What an optimal P, Q and G certificate looks like

Example 1: triplet propionitrile, in 6-31G

Triplet propionitrile (C₃H₅N, SMILES CCC#N, with its heavy atoms numbered from the left). Its nuclei are fixed at these points, in Å:
C1 0.054 0.357 −1.54
C2 0.039 −0.618 −0.378
C3 −0.489 0.119 0.85
N 0.262 0.223 1.808
H5 −0.925 0.81 −1.677
H6 0.782 1.148 −1.369
H7 0.335 −0.169 −2.452
H8 1.03 −1.065 −0.232
H9 −0.682 −1.429 −0.521
We keep 22 electrons in 42 localized ROHF/6-31G orbitals of the triplet, and freeze 8 core electrons. Filled in Hartree–Fock: 1 = σ(C1–C2), 2 = σ(C1–H5), 3 = σ(C1–H6), 4 = σ(C1–H7), 5 = σ(C2–C3), 6 = σ(C2–H8), 7 = σ(C2–H9), 8 = σ(C3–N), 9 = π(C3–N), 10 = sp(N). Half filled: 11 = sp(C3), 12 = p(N). Empty: 13 = σ*(C1–C2), 14 = σ*(C1–H5), 15 = σ*(C1–H6), 16 = σ*(C1–H7), 17 = σ*(C2–C3), 18 = σ*(C2–H8), 19 = σ*(C2–H9), 20 = σ*(C3–N), 21 = π*(C3–N). Outer (empty, and beyond the valence shells): 22–25 = s, px, py, pz on C1; 26–29 = s, px, py, pz on C2; 30–33 = s, px, py, pz on C3; 34–37 = s, px, py, pz on N; 38 = s on H5; 39 = s on H6; 40 = s on H7; 41 = s on H8; 42 = s on H9.

H is the Hamiltonian in these orbitals, defined by its integrals rounded to doubles, and E₀ is its lowest triplet energy, in this finite basis and not the continuum. Energies are in millihartree, measured from the Hartree–Fock energy, rounded to −170.73765 hartree. Hartree–Fock means the solution that our iterations reach, which need not be the lowest. Bounds are proved, rounding errors included, and other numbers are only computed. The bounds are rounded outwards, and the windows between them come from the printed numbers. A solve can stop short of its optimum, usually by under 0.1 millihartree, so two solves of the same program can differ slightly.

A lower bound L comes from a semidefinite program that writes H − L as a sum of squares, plus terms that vanish at this electron number and spin. The P, Q and G conditions supply the squares O†O in which O is a sum of terms a_p a_q (P), of terms a†_p a†_q (Q), or of terms a†_p a_q and a constant (G). We take the state with S_z = S.

An upper bound comes from a trial state, for which we try two or more choices of orbitals and starting point, suggested by a rough solve of a larger program that also has squares of cubic operators, and keep the most promising. Apart from the bound, we compute the state's second-order perturbation correction, from a random sample of its terms if there are too many to sum.

A selected-CI trial state of about 1 million determinants in localized orbitals gives E₀ ≤ −371.9, and second-order perturbation theory would lower its energy by 15.6. P, Q and G give E₀ ≥ −537.9, so the window between the bounds is 166.0 wide.

Each condition splits into blocks by the spin of O. Orbitals are numbered as above, with their spins. Every term of G has its Hartree–Fock mean subtracted. A block's weight is the sum of its squared coefficients, its rank counts its orthogonal squares that weigh over 1 millihartree, and its slack is the mean of its squares in the trial state. The slacks add up to the window, apart from rounding.
block | rank | weight | slack
same-spin P | 694 | 31000 | 10.10
opposite-spin P | 836 | 41000 | 20.38
same-spin Q | 10 | 160 | 0.61
opposite-spin Q | 37 | 2700 | 11.29
spin-conserving G | 552 | 54000 | 105.11
spin-flip G | 372 | 15000 | 18.35

Let Z be a block's Gram matrix, so that its squares sum to Σ Z_AB A†B over its terms A and B. A term's weight is Z_AA. Completing the square on A splits off Z_AA O†O, with O = Σ_B (Z_AB/Z_AA) B. The bound is tight only if O nearly annihilates the ground state. If Hartree–Fock dominates that state, O is built mostly of terms that annihilate Hartree–Fock, and uses the other terms X to cancel what correlation leaves. If X is nearly orthogonal to the rest of those, its best coefficient is about −Σ_B c_B ⟨X†B⟩/⟨X†X⟩, where the c_B are the coefficients of the terms that annihilate Hartree–Fock. Below, means are in the trial state, in thousandths.

Same-spin P. Here are some of its heaviest terms.
term | orbitals | weight
a38↓ a2↓ | outer s(H5) and σ(C1–H5) | 440
a39↓ a3↓ | outer s(H6) and σ(C1–H6) | 430
a40↓ a4↓ | outer s(H7) and σ(C1–H7) | 430
a42↓ a7↓ | outer s(H9) and σ(C2–H9) | 400
a41↓ a6↓ | outer s(H8) and σ(C2–H8) | 370
a39↑ a3↑ | outer s(H6) and σ(C1–H6) | 370
a38↑ a2↑ | outer s(H5) and σ(C1–H5) | 370
a40↑ a4↑ | outer s(H7) and σ(C1–H7) | 370

Complete the square on a38↓ a2↓. Its largest terms are these.
term B | orbitals | coefficient | ⟨B†B⟩
a38↓ a2↓ | outer s(H5) and σ(C1–H5) | 1.00 | 0.058
a14↓ a2↓ | σ*(C1–H5) and σ(C1–H5) | 0.41 | 1.1
a38↓ a3↓ | outer s(H5) and σ(C1–H6) | −0.07 | 1.1
a38↓ a4↓ | outer s(H5) and σ(C1–H7) | −0.07 | 1.1
a22↓ a2↓ | outer s(C1) and σ(C1–H5) | 0.06 | 0.39
a38↓ a6↓ | outer s(H5) and σ(C2–H8) | 0.06 | 1.1
With only the terms that annihilate Hartree–Fock, ⟨O†O⟩ would be 0.13. With all its terms it is 0.14.

Complete the square on a40↑ a4↑. Its largest terms are these.
term B | orbitals | coefficient | ⟨B†B⟩
a40↑ a4↑ | outer s(H7) and σ(C1–H7) | 1.00 | 0.060
a16↑ a4↑ | σ*(C1–H7) and σ(C1–H7) | 0.50 | 1.3
a40↑ a2↑ | outer s(H7) and σ(C1–H5) | −0.08 | 1.1
a40↑ a3↑ | outer s(H7) and σ(C1–H6) | −0.08 | 1.1
a40↑ a5↑ | outer s(H7) and σ(C2–C3) | 0.07 | 1.1
With only the terms that annihilate Hartree–Fock, ⟨O†O⟩ would be 0.18. With all its terms it is 0.20.

Opposite-spin P. Here are some of its heaviest terms.
term | orbitals | weight
a7↑ a42↓ | σ(C2–H9) and outer s(H9) | 310
a6↑ a41↓ | σ(C2–H8) and outer s(H8) | 310
a2↑ a38↓ | σ(C1–H5) and outer s(H5) | 310
a42↑ a42↓ | outer s(H9) | 300
a40↑ a40↓ | outer s(H7) | 300
a41↑ a41↓ | outer s(H8) | 290
a38↑ a38↓ | outer s(H5) | 280
a39↑ a39↓ | outer s(H6) | 280

Complete the square on a7↑ a42↓. The largest term of O that doesn't annihilate Hartree–Fock is X = a7↑ a7↓, for σ(C2–H9), with ⟨X†X⟩ = 981. The largest that do are these.
term B | orbitals | coefficient | ⟨B†B⟩ | ⟨X†B⟩
a7↑ a42↓ | σ(C2–H9) and outer s(H9) | 1.00 | 0.28 | 2
a7↑ a19↓ | σ(C2–H9) and σ*(C2–H9) | 0.49 | 3.1 | −2
a42↑ a7↓ | outer s(H9) and σ(C2–H9) | −0.26 | 0.31 | 2
a42↑ a42↓ | outer s(H9) | −0.21 | 0.66 | −24
a7↑ a26↓ | σ(C2–H9) and outer s(C2) | 0.20 | 0.45 | −2
a19↑ a42↓ | σ*(C2–H9) and outer s(H9) | −0.17 | 0.041 | −5
a19↑ a19↓ | σ*(C2–H9) | −0.16 | 7.3 | −82
These suggest −(1.00·2 − 0.49·2 − 0.26·2 + 0.21·24 − 0.20·2 + 0.17·5 + 0.16·82)/981 = −0.019 for the coefficient of X, and the certificate has −0.025.
With only the terms that annihilate Hartree–Fock, ⟨O†O⟩ would be 0.71. With all its terms it is 0.32.

Complete the square on a2↑ a38↓. The largest term of O that doesn't annihilate Hartree–Fock is X = a2↑ a2↓, for σ(C1–H5), with ⟨X†X⟩ = 983. The largest that do are these.
term B | orbitals | coefficient | ⟨B†B⟩ | ⟨X†B⟩
a2↑ a38↓ | σ(C1–H5) and outer s(H5) | 1.00 | 0.28 | 1
a2↑ a14↓ | σ(C1–H5) and σ*(C1–H5) | 0.49 | 2.7 | −1
a38↑ a2↓ | outer s(H5) and σ(C1–H5) | −0.38 | 0.31 | 1
a38↑ a38↓ | outer s(H5) | −0.20 | 0.71 | −26
a14↑ a14↓ | σ*(C1–H5) | −0.17 | 7.2 | −82
a2↑ a22↓ | σ(C1–H5) and outer s(C1) | 0.16 | 0.44 | −2
These suggest −(1.00·1 − 0.49·1 − 0.38·1 + 0.20·26 + 0.17·82 − 0.16·2)/983 = −0.019 for the coefficient of X, and the certificate has −0.026.
With only the terms that annihilate Hartree–Fock, ⟨O†O⟩ would be 0.70. With all its terms it is 0.28.

Same-spin Q. Here are some of its heaviest terms.
term | orbitals | weight
a†21↑ a†9↑ | π*(C3–N) and π(C3–N) | 47
a†20↑ a†8↑ | σ*(C3–N) and σ(C3–N) | 28
a†17↑ a†5↑ | σ*(C2–C3) and σ(C2–C3) | 20
a†13↑ a†1↑ | σ*(C1–C2) and σ(C1–C2) | 10

Complete the square on a†21↑ a†9↑. The largest term of O that doesn't annihilate Hartree–Fock is X = a†36↑ a†21↑, for outer py(N) and π*(C3–N), with ⟨X†X⟩ = 924. The largest that do are these.
term B | orbitals | coefficient | ⟨B†B⟩ | ⟨X†B⟩
a†21↑ a†9↑ | π*(C3–N) and π(C3–N) | 1.00 | 5.9 | −19
a†20↑ a†8↑ | σ*(C3–N) and σ(C3–N) | 0.72 | 2.8 | 0
a†17↑ a†5↑ | σ*(C2–C3) and σ(C2–C3) | −0.43 | 4.6 | 0
a†20↑ a†10↑ | σ*(C3–N) and sp(N) | 0.11 | 8.0 | 0
a†17↑ a†12↑ | σ*(C2–C3) and p(N) | −0.10 | 24.2 | 0
a†12↑ a†11↑ | p(N) and sp(C3) | 0.10 | 0.52 | 1
These suggest −(−1.00·19 + 0.10·1)/924 = 0.020 for the coefficient of X, and the certificate has 0.020.
With only the terms that annihilate Hartree–Fock, ⟨O†O⟩ would be 6.5. With all its terms it is 6.0.

Opposite-spin Q. Here are some of its heaviest terms.
term | orbitals | weight
a†10↑ a†10↓ | sp(N) | 300
a†3↑ a†3↓ | σ(C1–H6) | 210
a†4↑ a†4↓ | σ(C1–H7) | 210
a†2↑ a†2↓ | σ(C1–H5) | 210
a†7↑ a†7↓ | σ(C2–H9) | 200
a†6↑ a†6↓ | σ(C2–H8) | 200
a†8↑ a†8↓ | σ(C3–N) | 180
a†1↑ a†1↓ | σ(C1–C2) | 140

Complete the square on a†10↑ a†10↓. The largest term of O that doesn't annihilate Hartree–Fock is X = a†21↑ a†21↓, for π*(C3–N), with ⟨X†X⟩ = 918. The largest that do are these.
term B | orbitals | coefficient | ⟨B†B⟩ | ⟨X†B⟩
a†10↑ a†10↓ | sp(N) | 1.00 | 5.0 | −34
a†12↑ a†12↓ | p(N) | 0.26 | 11.3 | 0
a†9↑ a†9↓ | π(C3–N) | 0.21 | 26.2 | −147
a†8↑ a†8↓ | σ(C3–N) | 0.16 | 3.0 | −9
a†10↑ a†8↓ | sp(N) and σ(C3–N) | 0.16 | 0.70 | 0
These suggest −(−1.00·34 − 0.21·147 − 0.16·9)/918 = 0.072 for the coefficient of X, and the certificate has 0.109.
With only the terms that annihilate Hartree–Fock, ⟨O†O⟩ would be 9.3. With all its terms it is 5.5.

Spin-conserving G. Here are some of its heaviest terms.
term | orbitals | weight
a†2↓ a38↓ | outer s(H5) → σ(C1–H5) | 440
a†3↓ a39↓ | outer s(H6) → σ(C1–H6) | 440
a†4↓ a40↓ | outer s(H7) → σ(C1–H7) | 430
a†3↑ a39↑ | outer s(H6) → σ(C1–H6) | 410
a†2↑ a38↑ | outer s(H5) → σ(C1–H5) | 410
a†8↑ a20↑ | σ*(C3–N) → σ(C3–N) | 400
a†7↓ a42↓ | outer s(H9) → σ(C2–H9) | 400
a†6↓ a41↓ | outer s(H8) → σ(C2–H8) | 390

Complete the square on a†2↓ a38↓. The largest term of O that doesn't annihilate Hartree–Fock is X = a†38↑ a2↑, for σ(C1–H5) → outer s(H5), with ⟨X†X⟩ = 987. The largest that do are these.
term B | orbitals | coefficient | ⟨B†B⟩ | ⟨X†B⟩
a†2↓ a38↓ | outer s(H5) → σ(C1–H5) | 1.00 | 1.1 | −26
a†2↑ a38↑ | outer s(H5) → σ(C1–H5) | 0.51 | 1.1 | 0
a†2↓ a14↓ | σ*(C1–H5) → σ(C1–H5) | 0.33 | 9.0 | −5
a†2↑ a2↑ | σ(C1–H5) | −0.17 | 13.0 | −1
a†2↑ a14↑ | σ*(C1–H5) → σ(C1–H5) | 0.15 | 9.0 | 0
a†14↑ a14↑ | σ*(C1–H5) | −0.14 | 10.2 | 0
a†2↓ a2↓ | σ(C1–H5) | −0.13 | 13.0 | 0
These suggest −(−1.00·26 − 0.33·5 + 0.17·1)/987 = 0.028 for the coefficient of X, and the certificate has 0.038.
With only the terms that annihilate Hartree–Fock, ⟨O†O⟩ would be 3.3. With all its terms it is 0.76.

Complete the square on a†3↑ a39↑. The largest term of O that doesn't annihilate Hartree–Fock is X = a†15↓ a3↓, for σ(C1–H6) → σ*(C1–H6), with ⟨X†X⟩ = 986. The largest that do are these.
term B | orbitals | coefficient | ⟨B†B⟩ | ⟨X†B⟩
a†3↑ a39↑ | outer s(H6) → σ(C1–H6) | 1.00 | 1.1 | −5
a†3↓ a39↓ | outer s(H6) → σ(C1–H6) | 0.56 | 1.1 | 0
a†3↑ a15↑ | σ*(C1–H6) → σ(C1–H6) | 0.37 | 9.1 | −82
a†3↓ a15↓ | σ*(C1–H6) → σ(C1–H6) | 0.19 | 9.0 | 0
a†3↓ a3↓ | σ(C1–H6) | −0.17 | 13.0 | 1
a†3↑ a3↑ | σ(C1–H6) | −0.15 | 13.0 | 0
a†15↓ a15↓ | σ*(C1–H6) | −0.15 | 10.2 | −1
a†15↑ a15↑ | σ*(C1–H6) | −0.12 | 10.2 | 0
These suggest −(−1.00·5 − 0.37·82 − 0.17·1 + 0.15·1)/986 = 0.036 for the coefficient of X, and the certificate has 0.042.
With only the terms that annihilate Hartree–Fock, ⟨O†O⟩ would be 3.8. With all its terms it is 0.87.

Spin-flip G. Here are some of its heaviest terms.
term | orbitals | weight
a†6↑ a41↓ | outer s(H8) → σ(C2–H8) | 250
a†7↑ a42↓ | outer s(H9) → σ(C2–H9) | 250
a†3↑ a39↓ | outer s(H6) → σ(C1–H6) | 250
a†4↑ a40↓ | outer s(H7) → σ(C1–H7) | 240
a†2↓ a38↑ | outer s(H5) → σ(C1–H5) | 160
a†3↓ a39↑ | outer s(H6) → σ(C1–H6) | 160
a†7↓ a42↑ | outer s(H9) → σ(C2–H9) | 160
a†4↓ a40↑ | outer s(H7) → σ(C1–H7) | 150

Complete the square on a†6↑ a41↓. The largest term of O that doesn't annihilate Hartree–Fock is X = a†18↑ a6↓, for σ(C2–H8) → σ*(C2–H8), with ⟨X†X⟩ = 982. The largest that do are these.
term B | orbitals | coefficient | ⟨B†B⟩ | ⟨X†B⟩
a†6↑ a41↓ | outer s(H8) → σ(C2–H8) | 1.00 | 0.73 | 5
a†6↑ a18↓ | σ*(C2–H8) → σ(C2–H8) | 0.37 | 6.9 | 78
a†11↑ a41↓ | outer s(H8) → sp(C3) | 0.17 | 0.068 | 2
a†6↑ a26↓ | outer s(C2) → σ(C2–H8) | 0.17 | 0.11 | −2
a†41↑ a41↓ | outer s(H8) | −0.14 | 0.44 | 0
a†18↑ a41↓ | outer s(H8) → σ*(C2–H8) | 0.11 | 1.0 | 2
a†6↑ a27↓ | outer px(C2) → σ(C2–H8) | 0.11 | 0.28 | −4
a†6↑ a23↓ | outer px(C1) → σ(C2–H8) | −0.08 | 0.036 | −1
These suggest −(1.00·5 + 0.37·78 + 0.17·2 − 0.17·2 + 0.11·2 − 0.11·4 + 0.08·1)/982 = −0.034 for the coefficient of X, and the certificate has −0.043.
With only the terms that annihilate Hartree–Fock, ⟨O†O⟩ would be 2.3. With all its terms it is 0.26.

Complete the square on a†3↑ a39↓. The largest term of O that doesn't annihilate Hartree–Fock is X = a†15↑ a3↓, for σ(C1–H6) → σ*(C1–H6), with ⟨X†X⟩ = 984. The largest that do are these.
term B | orbitals | coefficient | ⟨B†B⟩ | ⟨X†B⟩
a†3↑ a39↓ | outer s(H6) → σ(C1–H6) | 1.00 | 0.87 | 5
a†3↑ a15↓ | σ*(C1–H6) → σ(C1–H6) | 0.36 | 7.5 | 82
a†3↑ a22↓ | outer s(C1) → σ(C1–H6) | 0.17 | 0.11 | −2
a†15↑ a39↓ | outer s(H6) → σ*(C1–H6) | 0.15 | 1.1 | 1
a†39↑ a39↓ | outer s(H6) | −0.12 | 0.44 | 0
These suggest −(1.00·5 + 0.36·82 − 0.17·2 + 0.15·1)/984 = −0.035 for the coefficient of X, and the certificate has −0.041.
With only the terms that annihilate Hartree–Fock, ⟨O†O⟩ would be 2.2. With all its terms it is 0.23.

Example 2: triplet 1,4-pentadiene, in 6-31G

The definitions and methods carry over from above, with every symbol now referring to this example.

Triplet 1,4-pentadiene (C₅H₈, SMILES C=CCC=C, with its heavy atoms numbered from the left). Its nuclei are fixed at these points, in Å:
C1 −0.03 −0.459 −2.207
C2 −0.491 0.294 −1.092
C3 0.413 0.752 0.016
C4 0.384 −0.323 1.066
C5 −0.284 −0.234 2.203
H6 0.115 −1.529 −2.16
H7 0.245 0.018 −3.134
H8 −1.553 0.38 −0.892
H9 1.429 0.886 −0.359
H10 0.049 1.691 0.438
H11 0.904 −1.234 0.802
H12 −0.319 −1.046 2.909
H13 −0.817 0.661 2.479
We keep 28 electrons in 56 localized ROHF/6-31G orbitals of the triplet, and freeze 10 core electrons. Filled in Hartree–Fock: 1 = σ(C1–C2), 2 = σ(C1–H6), 3 = σ(C1–H7), 4 = σ(C2–C3), 5 = σ(C2–H8), 6 = σ(C3–C4), 7 = σ(C3–H9), 8 = σ(C3–H10), 9 = σ(C4–C5), 10 = π(C4–C5), 11 = σ(C4–H11), 12 = σ(C5–H12), 13 = σ(C5–H13). Half filled: 14 = p(C1), 15 = p(C2). Empty: 16 = σ*(C1–C2), 17 = σ*(C1–H6), 18 = σ*(C1–H7), 19 = σ*(C2–C3), 20 = σ*(C2–H8), 21 = σ*(C3–C4), 22 = σ*(C3–H9), 23 = σ*(C3–H10), 24 = σ*(C4–C5), 25 = π*(C4–C5), 26 = σ*(C4–H11), 27 = σ*(C5–H12), 28 = σ*(C5–H13). Outer (empty, and beyond the valence shells): 29–32 = s, px, py, pz on C1; 33–36 = s, px, py, pz on C2; 37–40 = s, px, py, pz on C3; 41–44 = s, px, py, pz on C4; 45–48 = s, px, py, pz on C5; 49 = s on H6; 50 = s on H7; 51 = s on H8; 52 = s on H9; 53 = s on H10; 54 = s on H11; 55 = s on H12; 56 = s on H13.

Energies are in millihartree, measured from the Hartree–Fock energy, rounded to −193.79999 hartree.

A selected-CI trial state of about 1 million determinants in localized orbitals gives E₀ ≤ −449.3, and second-order perturbation theory would lower its energy by 36.9. P, Q and G give E₀ ≥ −662.2, so the window between the bounds is 212.9 wide.

block | rank | weight | slack
same-spin P | 1187 | 42000 | 12.68
opposite-spin P | 1434 | 55000 | 26.39
same-spin Q | 6 | 69 | 0.38
opposite-spin Q | 43 | 3000 | 12.37
spin-conserving G | 860 | 74000 | 137.28
spin-flip G | 542 | 21000 | 23.78

Same-spin P. Here are some of its heaviest terms.
term | orbitals | weight
a52↓ a7↓ | outer s(H9) and σ(C3–H9) | 400
a53↓ a8↓ | outer s(H10) and σ(C3–H10) | 390
a55↓ a12↓ | outer s(H12) and σ(C5–H12) | 390
a56↓ a13↓ | outer s(H13) and σ(C5–H13) | 390
a54↓ a11↓ | outer s(H11) and σ(C4–H11) | 370
a49↓ a2↓ | outer s(H6) and σ(C1–H6) | 370
a50↓ a3↓ | outer s(H7) and σ(C1–H7) | 370
a51↓ a5↓ | outer s(H8) and σ(C2–H8) | 360

Complete the square on a52↓ a7↓. Its largest terms are these.
term B | orbitals | coefficient | ⟨B†B⟩
a52↓ a7↓ | outer s(H9) and σ(C3–H9) | 1.00 | 0.058
a22↓ a7↓ | σ*(C3–H9) and σ(C3–H9) | 0.43 | 1.2
a37↓ a7↓ | outer s(C3) and σ(C3–H9) | 0.09 | 0.36
a38↓ a7↓ | outer px(C3) and σ(C3–H9) | 0.08 | 0.67
a52↓ a10↓ | outer s(H9) and π(C4–C5) | −0.08 | 1.0
With only the terms that annihilate Hartree–Fock, ⟨O†O⟩ would be 0.15. With all its terms it is 0.16.

Complete the square on a49↓ a2↓. Its largest terms are these.
term B | orbitals | coefficient | ⟨B†B⟩
a49↓ a2↓ | outer s(H6) and σ(C1–H6) | 1.00 | 0.031
a17↓ a2↓ | σ*(C1–H6) and σ(C1–H6) | 0.49 | 0.65
a49↓ a3↓ | outer s(H6) and σ(C1–H7) | −0.08 | 1.0
a49↓ a1↓ | outer s(H6) and σ(C1–C2) | −0.07 | 1.0
a35↓ a2↓ | outer py(C2) and σ(C1–H6) | 0.07 | 0.75
a33↓ a2↓ | outer s(C2) and σ(C1–H6) | −0.05 | 0.79
With only the terms that annihilate Hartree–Fock, ⟨O†O⟩ would be 0.11. With all its terms it is 0.10.

Opposite-spin P. Here are some of its heaviest terms.
term | orbitals | weight
a8↑ a53↓ | σ(C3–H10) and outer s(H10) | 300
a7↑ a52↓ | σ(C3–H9) and outer s(H9) | 300
a12↑ a55↓ | σ(C5–H12) and outer s(H12) | 290
a11↑ a54↓ | σ(C4–H11) and outer s(H11) | 290
a50↑ a50↓ | outer s(H7) | 290
a3↑ a50↓ | σ(C1–H7) and outer s(H7) | 290
a49↑ a49↓ | outer s(H6) | 280
a2↑ a49↓ | σ(C1–H6) and outer s(H6) | 280

Complete the square on a8↑ a53↓. The largest term of O that doesn't annihilate Hartree–Fock is X = a8↑ a8↓, for σ(C3–H10), with ⟨X†X⟩ = 983. The largest that do are these.
term B | orbitals | coefficient | ⟨B†B⟩ | ⟨X†B⟩
a8↑ a53↓ | σ(C3–H10) and outer s(H10) | 1.00 | 0.29 | 2
a8↑ a23↓ | σ(C3–H10) and σ*(C3–H10) | 0.49 | 2.8 | 1
a53↑ a8↓ | outer s(H10) and σ(C3–H10) | −0.30 | 0.28 | 2
a53↑ a53↓ | outer s(H10) | −0.23 | 0.66 | −24
a23↑ a53↓ | σ*(C3–H10) and outer s(H10) | −0.20 | 0.036 | −4
a8↑ a37↓ | σ(C3–H10) and outer s(C3) | 0.19 | 0.42 | −2
a23↑ a23↓ | σ*(C3–H10) | −0.18 | 7.0 | −80
These suggest −(1.00·2 + 0.49·1 − 0.30·2 + 0.23·24 + 0.20·4 − 0.19·2 + 0.18·80)/983 = −0.023 for the coefficient of X, and the certificate has −0.029.
With only the terms that annihilate Hartree–Fock, ⟨O†O⟩ would be 0.82. With all its terms it is 0.32.

Complete the square on a12↑ a55↓. The largest term of O that doesn't annihilate Hartree–Fock is X = a12↑ a12↓, for σ(C5–H12), with ⟨X†X⟩ = 984. The largest that do are these.
term B | orbitals | coefficient | ⟨B†B⟩ | ⟨X†B⟩
a12↑ a55↓ | σ(C5–H12) and outer s(H12) | 1.00 | 0.28 | 2
a12↑ a27↓ | σ(C5–H12) and σ*(C5–H12) | 0.53 | 2.5 | −2
a55↑ a12↓ | outer s(H12) and σ(C5–H12) | −0.31 | 0.28 | 2
a27↑ a55↓ | σ*(C5–H12) and outer s(H12) | −0.25 | 0.033 | −5
a55↑ a55↓ | outer s(H12) | −0.22 | 0.71 | −25
These suggest −(1.00·2 − 0.53·2 − 0.31·2 + 0.25·5 + 0.22·25)/984 = −0.007 for the coefficient of X, and the certificate has −0.027.
With only the terms that annihilate Hartree–Fock, ⟨O†O⟩ would be 0.82. With all its terms it is 0.32.

Opposite-spin Q. Here are some of its heaviest terms.
term | orbitals | weight
a†3↑ a†3↓ | σ(C1–H7) | 220
a†12↑ a†12↓ | σ(C5–H12) | 220
a†2↑ a†2↓ | σ(C1–H6) | 210
a†11↑ a†11↓ | σ(C4–H11) | 210
a†5↑ a†5↓ | σ(C2–H8) | 210
a†7↑ a†7↓ | σ(C3–H9) | 210
a†8↑ a†8↓ | σ(C3–H10) | 210
a†9↑ a†9↓ | σ(C4–C5) | 190

Complete the square on a†3↑ a†3↓. The largest term of O that doesn't annihilate Hartree–Fock is X = a†18↑ a†18↓, for σ*(C1–H7), with ⟨X†X⟩ = 987. The largest that do are these.
term B | orbitals | coefficient | ⟨B†B⟩ | ⟨X†B⟩
a†3↑ a†3↓ | σ(C1–H7) | 1.00 | 7.8 | −75
a†2↑ a†2↓ | σ(C1–H6) | 0.16 | 7.8 | −7
a†1↑ a†1↓ | σ(C1–C2) | 0.11 | 4.8 | −5
a†2↑ a†3↓ | σ(C1–H6) and σ(C1–H7) | 0.10 | 0.92 | 5
a†15↑ a†3↓ | p(C2) and σ(C1–H7) | −0.10 | 0.77 | 14
These suggest −(−1.00·75 − 0.16·7 − 0.11·5 + 0.10·5 − 0.10·14)/987 = 0.079 for the coefficient of X, and the certificate has 0.099.
With only the terms that annihilate Hartree–Fock, ⟨O†O⟩ would be 8.9. With all its terms it is 3.4.

Spin-conserving G. Here are some of its heaviest terms.
term | orbitals | weight
a†12↓ a55↓ | outer s(H12) → σ(C5–H12) | 430
a†2↓ a49↓ | outer s(H6) → σ(C1–H6) | 420
a†8↓ a53↓ | outer s(H10) → σ(C3–H10) | 420
a†5↓ a51↓ | outer s(H8) → σ(C2–H8) | 400
a†12↑ a55↑ | outer s(H12) → σ(C5–H12) | 390
a†9↑ a24↑ | σ*(C4–C5) → σ(C4–C5) | 390
a†3↓ a18↓ | σ*(C1–H7) → σ(C1–H7) | 390
a†8↑ a53↑ | outer s(H10) → σ(C3–H10) | 390

Complete the square on a†12↓ a55↓. The largest term of O that doesn't annihilate Hartree–Fock is X = a†55↑ a12↑, for σ(C5–H12) → outer s(H12), with ⟨X†X⟩ = 988. The largest that do are these.
term B | orbitals | coefficient | ⟨B†B⟩ | ⟨X†B⟩
a†12↓ a55↓ | outer s(H12) → σ(C5–H12) | 1.00 | 1.1 | −25
a†12↑ a55↑ | outer s(H12) → σ(C5–H12) | 0.47 | 1.1 | 0
a†12↓ a27↓ | σ*(C5–H12) → σ(C5–H12) | 0.32 | 8.4 | −5
a†12↑ a12↑ | σ(C5–H12) | −0.17 | 12.2 | −2
a†27↑ a27↑ | σ*(C5–H12) | −0.15 | 9.5 | 0
These suggest −(−1.00·25 − 0.32·5 + 0.17·2)/988 = 0.027 for the coefficient of X, and the certificate has 0.038.
With only the terms that annihilate Hartree–Fock, ⟨O†O⟩ would be 3.1. With all its terms it is 0.85.

Complete the square on a†3↓ a18↓. The largest term of O that doesn't annihilate Hartree–Fock is X = a†18↑ a3↑, for σ(C1–H7) → σ*(C1–H7), with ⟨X†X⟩ = 986. The largest that do are these.
term B | orbitals | coefficient | ⟨B†B⟩ | ⟨X†B⟩
a†3↓ a18↓ | σ*(C1–H7) → σ(C1–H7) | 1.00 | 8.4 | −75
a†3↑ a18↑ | σ*(C1–H7) → σ(C1–H7) | 0.60 | 7.8 | 0
a†3↓ a50↓ | outer s(H7) → σ(C1–H7) | 0.37 | 1.1 | −4
a†3↓ a32↓ | outer pz(C1) → σ(C1–H7) | 0.24 | 0.72 | −4
a†3↓ a29↓ | outer s(C1) → σ(C1–H7) | −0.20 | 0.30 | 2
These suggest −(−1.00·75 − 0.37·4 − 0.24·4 − 0.20·2)/986 = 0.079 for the coefficient of X, and the certificate has 0.123.
With only the terms that annihilate Hartree–Fock, ⟨O†O⟩ would be 30.6. With all its terms it is 4.3.

Spin-flip G. Here are some of its heaviest terms.
term | orbitals | weight
a†13↑ a56↓ | outer s(H13) → σ(C5–H13) | 230
a†8↑ a53↓ | outer s(H10) → σ(C3–H10) | 230
a†12↑ a55↓ | outer s(H12) → σ(C5–H12) | 230
a†11↑ a54↓ | outer s(H11) → σ(C4–H11) | 230
a†7↑ a52↓ | outer s(H9) → σ(C3–H9) | 230
a†3↑ a50↓ | outer s(H7) → σ(C1–H7) | 220
a†2↑ a49↓ | outer s(H6) → σ(C1–H6) | 220
a†5↑ a51↓ | outer s(H8) → σ(C2–H8) | 210

Complete the square on a†13↑ a56↓. The largest term of O that doesn't annihilate Hartree–Fock is X = a†28↑ a13↓, for σ(C5–H13) → σ*(C5–H13), with ⟨X†X⟩ = 985. The largest that do are these.
term B | orbitals | coefficient | ⟨B†B⟩ | ⟨X†B⟩
a†13↑ a56↓ | outer s(H13) → σ(C5–H13) | 1.00 | 0.85 | 4
a†13↑ a28↓ | σ*(C5–H13) → σ(C5–H13) | 0.44 | 7.0 | 78
a†13↑ a47↓ | outer py(C5) → σ(C5–H13) | 0.20 | 0.25 | −4
a†13↑ a43↓ | outer py(C4) → σ(C5–H13) | −0.19 | 0.035 | −2
a†56↑ a56↓ | outer s(H13) | −0.12 | 0.44 | 0
These suggest −(1.00·4 + 0.44·78 − 0.20·4 + 0.19·2)/985 = −0.038 for the coefficient of X, and the certificate has −0.046.
With only the terms that annihilate Hartree–Fock, ⟨O†O⟩ would be 2.6. With all its terms it is 0.32.

Complete the square on a†3↑ a50↓. The largest term of O that doesn't annihilate Hartree–Fock is X = a†18↑ a3↓, for σ(C1–H7) → σ*(C1–H7), with ⟨X†X⟩ = 983. The largest that do are these.
term B | orbitals | coefficient | ⟨B†B⟩ | ⟨X†B⟩
a†3↑ a50↓ | outer s(H7) → σ(C1–H7) | 1.00 | 0.79 | 4
a†3↑ a18↓ | σ*(C1–H7) → σ(C1–H7) | 0.36 | 6.2 | 75
a†50↑ a50↓ | outer s(H7) | −0.20 | 0.38 | 0
a†15↑ a50↓ | outer s(H7) → p(C2) | −0.20 | 0.065 | −3
a†3↑ a32↓ | outer pz(C1) → σ(C1–H7) | −0.10 | 0.28 | 4
a†3↑ a3↓ | σ(C1–H7) | 0.10 | 3.2 | −8
a†3↑ a31↓ | outer py(C1) → σ(C1–H7) | 0.10 | 0.27 | −2
a†15↑ a18↓ | σ*(C1–H7) → p(C2) | −0.09 | 0.37 | −14
These suggest −(1.00·4 + 0.36·75 + 0.20·3 − 0.10·4 − 0.10·8 − 0.10·2 + 0.09·14)/983 = −0.032 for the coefficient of X, and the certificate has −0.038.
With only the terms that annihilate Hartree–Fock, ⟨O†O⟩ would be 2.1. With all its terms it is 0.24.